Building Bazley's bound for ¹A′, ³A′ and ³A″ in BeLiHe⁷⁺ (isosceles triangle with apex angle 120°, R = 0.8 bohr)

Two electrons move in the continuum around fixed nuclei: Li and He are each a distance R from Be, at an angle of 120°, where R = 0.8. In atomic units Ĥ = h₁ + h₂ + 1/r₁₂, with h = −∇²/2 − 3/r_Li − 4/r_Be − 2/r_He. Energies omit the nuclear repulsion, 8/0.8 + 12/0.8 + 6/1.3856 ≈ 29.330. The point group is Cs, with Li at (0.64, 0, 0), Be at (−0.14, −0.19, 0) and He at (−0.69, 0.38, 0). In each of the sectors ¹A′ (totally symmetric), ³A′ and ³A″ (transforming like z), the levels are E₀ ≤ E₁ ≤ …, with each multiplet counted once. Which configurations carry the lower bound on E₀?

Bounds are rounded outwards (lower ones down, upper ones up). Gaps and percentages come from the printed numbers.

The states of h below −3.02 are counted by the eigenvalues above 1 of its Birman–Schwinger kernel. Expanding that in 1518 Sturmians, with a bound on the rest, shows that eigenvalue number 15 is at most 0.966, so there are only 14: 10×a′ + 4×a″. Gaussian orbitals |i⟩ approximate those, and 8×a′ + 3×a″ more, marked °, allow for correlation. Bounds on their residuals prove h ≥ Σ eᵢ|i⟩⟨i| − 3.02(1 − P), where P projects on all 25. These are the main ones used below, with their radius about the centre of charge, their mean inverse distance from each kind of centre (which shows where they sit) and their e:

orbital | √⟨r²⟩ | ⟨1/r_Li⟩ | ⟨1/r_Be⟩ | ⟨1/r_He⟩ | e
1a′ | 0.474 | 1.47 | 3.82 | 1.25 | −14.470
2a′ | 0.768 | 3.01 | 1.60 | 0.95 | −9.985
3a′ | 0.891 | 0.94 | 1.58 | 2.20 | −7.933
1a″ | 0.927 | 1.09 | 1.36 | 0.96 | −6.646
4a′ | 1.1 | 1.02 | 1.33 | 1.04 | −6.060
5a′ | 1.3 | 1.09 | 0.97 | 0.95 | −4.928
6a′ | 1.2 | 1.03 | 1.04 | 0.96 | −4.653
2a″ | 1.3 | 0.93 | 0.88 | 0.86 | −4.330
7a′ | 1.7 | 1.00 | 0.82 | 0.61 | −4.152
3a″ | 1.5 | 0.74 | 0.84 | 0.74 | −3.896
4a″ | 1.9 | 0.63 | 0.73 | 0.59 | −3.423
10a′ | 2.2 | 0.56 | 0.71 | 0.60 | −3.157
11a′° | 1.1 | 2.62 | 1.72 | 0.98 | −2.301
16a′° | 1.4 | 1.72 | 1.28 | 1.18 | −1.427
7a″° | 1.4 | 1.02 | 1.80 | 0.89 | −1.072
18a′° | 1.4 | 0.99 | 2.96 | 1.22 | −0.549

Without repulsion a configuration has its bare energy, the sum of its e. A state with an electron outside P is only known to lie above −14.470 − 3.02 = −17.490, a ceiling on every bound from these orbitals. Bazley's projection restores part of the repulsion: by Cauchy–Schwarz, 1/r₁₂ is at least the operator that is (Q r₁₂ Q)⁻¹ on a set Q of configurations and 0 elsewhere, so that replacement lowers every level. A bound is set either by an eigenvalue of the matrix inside Q or by something left outside. Q starts from the lowest configuration. Each later step adds the lowest one outside if that holds the bound down, and otherwise the one that gains most at that step. The first few give a certificate: with their bare energies D on a diagonal and a rounded matrix M ≥ Q r₁₂ Q, completing squares in D + M⁻¹ − x leaves as many negative ones as there are eigenvalues below x. That is done with the exact M⁻¹ and shown rounded, without terms under 0.0005, and rounding M and x can leave it a little below the table's row for the same configurations. The conclusions use each table's last row, and not these short certificates.

¹A′ has 18·19/2 (a′⊗a′) + 7·8/2 (a″⊗a″) = 199 configurations. From above, 256 correlated Gaussians give −26.6905, which leaves 2.2495 to recover from bare (1a′)².

added to Q | its bare energy | bound set by | E₀ ≥ | recovered
(1a′)² | −14.470 − 14.470 = −28.940 | Q's matrix | −27.185 | 78.0%
1a′ 3a′ | −14.470 − 7.933 = −22.403 | Q's matrix | −27.145 | 79.8%
1a′ 4a′ | −14.470 − 6.060 = −20.530 | Q's matrix | −27.113 | 81.2%
1a′ 2a′ | −14.470 − 9.985 = −24.455 | Q's matrix | −27.084 | 82.5%
1a′ 18a′° | −14.470 − 0.549 = −15.019 | Q's matrix | −27.059 | 83.6%
1a′ 10a′ | −14.470 − 3.157 = −17.627 | Q's matrix | −27.034 | 84.7%
(2a′)² | −9.985 − 9.985 = −19.970 | Q's matrix | −27.020 | 85.4%
all 199 |  | Q's matrix | −26.864 | 92.3%

For the first three, with x = −27.116:

rows of M | rows of M⁻¹, to four decimals | diagonal of D + M⁻¹ − x
0.570  −0.117  −0.115 | 1.8390  0.2262  0.1891 | 0.0150
−0.117  0.895  0.067 | 0.2262  1.1506  −0.0492 | 5.8636
−0.115  0.067  1.038 | 0.1891  −0.0492  0.9875 | 7.5735

The quadratic form is about 7.574(v₃ + 0.025v₁ − 0.006v₂)² + 5.863(v₂ + 0.039v₁)² + 0.0014v₁². Outside Q nothing is below 1a′ 2a′ at −24.455, so E₀ ≥ −27.116, against the table's −27.113.

³A′ has 18·17/2 (a′⊗a′) + 7·6/2 (a″⊗a″) = 174 configurations. From above, 256 correlated Gaussians give −23.2701, which leaves 1.1849 to recover from bare 1a′ 2a′.

added to Q | its bare energy | bound set by | E₀ ≥ | recovered
1a′ 2a′ | −14.470 − 9.985 = −24.455 | Q's matrix | −23.407 | 88.4%
2a′ 4a′ | −9.985 − 6.060 = −16.045 | Q's matrix | −23.392 | 89.7%
1a′ 7a′ | −14.470 − 4.152 = −18.622 | Q's matrix | −23.380 | 90.7%
1a′ 16a′° | −14.470 − 1.427 = −15.897 | Q's matrix | −23.368 | 91.7%
2a′ 3a′ | −9.985 − 7.933 = −17.918 | Q's matrix | −23.361 | 92.3%
2a′ 11a′° | −9.985 − 2.301 = −12.286 | Q's matrix | −23.357 | 92.7%
2a′ 6a′ | −9.985 − 4.653 = −14.638 | Q's matrix | −23.352 | 93.1%
all 174 |  | Q's matrix | −23.301 | 97.4%

For the first three, with x = −23.382:

rows of M | rows of M⁻¹, to four decimals | diagonal of D + M⁻¹ − x
0.955  −0.139  −0.149 | 1.0773  0.1077  0.0932 | 0.0043
−0.139  1.329  0.071 | 0.1077  0.7650  −0.0233 | 8.1020
−0.149  0.071  1.641 | 0.0932  −0.0233  0.6189 | 5.3789

The quadratic form is about 8.102(v₂ + 0.013v₁ − 0.003v₃)² + 5.379(v₃ + 0.017v₁)² + 0.0013v₁². Outside Q nothing is below 1a′ 3a′ at −22.403, so E₀ ≥ −23.382, against the table's −23.380.

³A″ has 18·7 (a′⊗a″) = 126 configurations. From above, 256 correlated Gaussians give −19.9792, which leaves 1.1368 to recover from bare 1a′ 1a″.

added to Q | its bare energy | bound set by | E₀ ≥ | recovered
1a′ 1a″ | −14.470 − 6.646 = −21.116 | Q's matrix | −20.123 | 87.4%
1a′ 4a″ | −14.470 − 3.423 = −17.893 | Q's matrix | −20.099 | 89.5%
1a′ 7a″° | −14.470 − 1.072 = −15.542 | Q's matrix | −20.075 | 91.6%
1a″ 4a′ | −6.646 − 6.060 = −12.706 | Q's matrix | −20.068 | 92.2%
2a′ 2a″ | −9.985 − 4.330 = −14.315 | Q's matrix | −20.064 | 92.5%
1a″ 5a′ | −6.646 − 4.928 = −11.574 | Q's matrix | −20.060 | 92.9%
1a′ 3a″ | −14.470 − 3.896 = −18.366 | Q's matrix | −20.056 | 93.2%
all 126 |  | Q's matrix | −20.007 | 97.6%

For the first three, with x = −20.077:

rows of M | rows of M⁻¹, to four decimals | diagonal of D + M⁻¹ − x
1.008  −0.236  −0.124 | 1.0569  0.1813  0.1823 | 0.0179
−0.236  1.865  −0.486 | 0.1813  0.6304  0.2736 | 2.8144
−0.124  −0.486  1.202 | 0.1823  0.2736  0.9614 | 5.4964

The quadratic form is about 5.496(v₃ + 0.033v₁ + 0.050v₂)² + 2.801(v₂ + 0.061v₁)² + 0.0013v₁². Outside Q nothing is below 1a′ 2a″ at −18.800, so E₀ ≥ −20.077, against the table's −20.075.

Taking out of the full Q every configuration with an orbital of one symmetry lowers the bounds by:

orbitals | ¹A′ | ³A′ | ³A″
a′ | 2.076 (to bare (1a′)²) | 1.154 (to bare 1a′ 2a′) | 1.109 (to bare 1a′ 1a″)
a″ | 0.028 | 0.004 | 1.109 (to bare 1a′ 1a″)

The full bounds took 20 s. In the vector that attains each (uncertified), the slack comes from the projected repulsion and from replacing h by e. Those two parts reach from the unrounded bound up to that vector's own true energy, and so need not add up to the gap to the Gaussians' upper bound. That gap is also given relative to the ionization energy (the ion's ground energy, from a separate trial function, less this level's upper bound: −14.462 + 26.690 = 12.228 for ¹A′, −14.462 + 23.270 = 8.808 for ³A′, −14.462 + 19.979 = 5.517 for ³A″).

sector | leading weights | true − projected repulsion | ⟨h₁ + h₂⟩ − bare | gap
¹A′ | (1a′)² 0.987, 1a′ 2a′ 0.0055, 1a′ 3a′ 0.0029 | 2.1581 − 1.9870 = 0.1711 | 0.0195 | 0.1735 (1.4%)
³A′ | 1a′ 2a′ 0.997, 1a′ 7a′ 0.00066 | 1.1532 − 1.1374 = 0.0158 | 0.0161 | 0.0309 (0.35%)
³A″ | 1a′ 1a″ 0.992, 1a′ 4a″ 0.0047, 1a′ 7a″° 0.0011 | 1.0950 − 1.0768 = 0.0182 | 0.0126 | 0.0278 (0.50%)